A wire network of four cells at flux 1/6 per square

· 1 ·
2 3 4
2 2 ·

Equal digits mark the unit squares of one cell, and thin wires follow the cells' outlines. With f = 1/6 flux quanta per square, bound the lowest eigenvalue λ of (−i d/ds − a)², where a is the vector potential along a wire and junctions are Kirchhoff. In a superconductor, λ sets the Little–Parks shift of Tc.

Bounds are rounded outwards (lower ones down, upper ones up). Percentages come from the printed bounds.

From the picture's lower left corner, the junctions are at A(1, 2), B(2, 2), C(2, 1). A ring of length P whose flux is δ from an integer costs at least (2πδ/P)². Share out each wire's kinetic energy among rings:

cells enclosed | wires | P | flux | level | share | share×level ≥
1 | AB AB′ | 4 | 1/6 | π²/144 | 3/4 | 0.0514
2 | AC AC′ | 8 | 1/2 | π²/64 | 1/2 | 0.0771
4 | BC BC′ | 4 | 1/6 | π²/144 | 3/4 | 0.0514
1, 3 | AB′ AC BC | 6 | 1/3 | π²/81 | 1/4 | 0.0304
3, 4 | AB AC BC′ | 6 | 1/3 | π²/81 | 1/4 | 0.0304

No wire's shares may exceed 1 in all, and each wire collects share×level from every ring through it. The phase θ is for later.

wire | cells beside it | ℓ | θ = 2πf∫x dy | share used | cost per probability
AB | 1, 3 | 1 | 0 | 1 | 0.0514 + 0.0304 = 0.0818
AB′ | 1 | 3 | −π/3 | 1 | 0.0514 + 0.0304 = 0.0818
AC | 2, 3 | 2 | −π/3 | 1 | 0.0771 + 0.0304 + 0.0304 = 0.1379
AC′ | 2 | 6 | 2π/3 | 1/2 | 0.0771
BC | 3, 4 | 1 | −2π/3 | 1 | 0.0514 + 0.0304 = 0.0818
BC′ | 4 | 3 | −π | 1 | 0.0514 + 0.0304 = 0.0818

The cheapest wire bounds the whole, so λ ≥ 0.0771, set by AC′. From above, London's trial state has constant modulus. If its phase winds (0, 1, 0, 0) times around the cells, its loop currents 2πj obey Kirchhoff's equations, with lengths as resistances and winding − flux as the source:

4j₁ − j₃ = −1/6
8j₂ − 2j₃ = 1 − 1/2
−j₁ − 2j₂ + 4j₃ − j₄ = −1/6
−j₃ + 4j₄ = −1/6

Thus j = (−5, 5, −4, −5)/96, and Σj×(right side) = 29/576. Times 4π², over the total length 16, this gives λ ≤ 0.1243. The windings (0, 0, 0, 0) give the next-lowest value, 0.2271.

Solving on each wire gives an exact count. The levels below k² number Σ⌊kℓ/π⌋ plus the negative pivots of the Hermitian matrix with diagonal Σ cot kℓ and off-diagonals −Σexp(iθ)/sin kℓ.

Here every kℓ is below π, so only the pivots count.

k | pivots, A to C | count
0.345 | 4.04, 3.40, 0.0026 | 0
0.3451 | 4.04, 3.40, −0.0012 | 1

The count gives 0.119025 ≤ λ ≤ 0.119095. The rings reach 65% of that upper bound, and London's exceeds it by 4.4%.

The three methods at this and other fields:

flux f | rings' bound, best shares | λ | London's bound | windings
1/20 | 0.0138 | 0.0202 to 0.0203 | 0.0205 | (0, 0, 0, 0)
1/10 | 0.0555 | 0.0775 to 0.0776 | 0.0818 | (0, 0, 0, 0)
1/6 | 0.0811 | 0.119025 to 0.119095 | 0.125 | (0, 1, 0, 0)
1/5 | 0.0986 | 0.114 to 0.115 | 0.132 | (0, 1, 0, 0)
3/10 | 0.0986 | 0.147 to 0.148 | 0.263 | (0, 1, 0, 0)
2/5 | 0.0816 | 0.162 to 0.163 | 0.311 | (0, 1, 1, 0)
1/2 | 0.154 | 0.191 to 0.192 | 0.399 | (0, 1, 1, 0)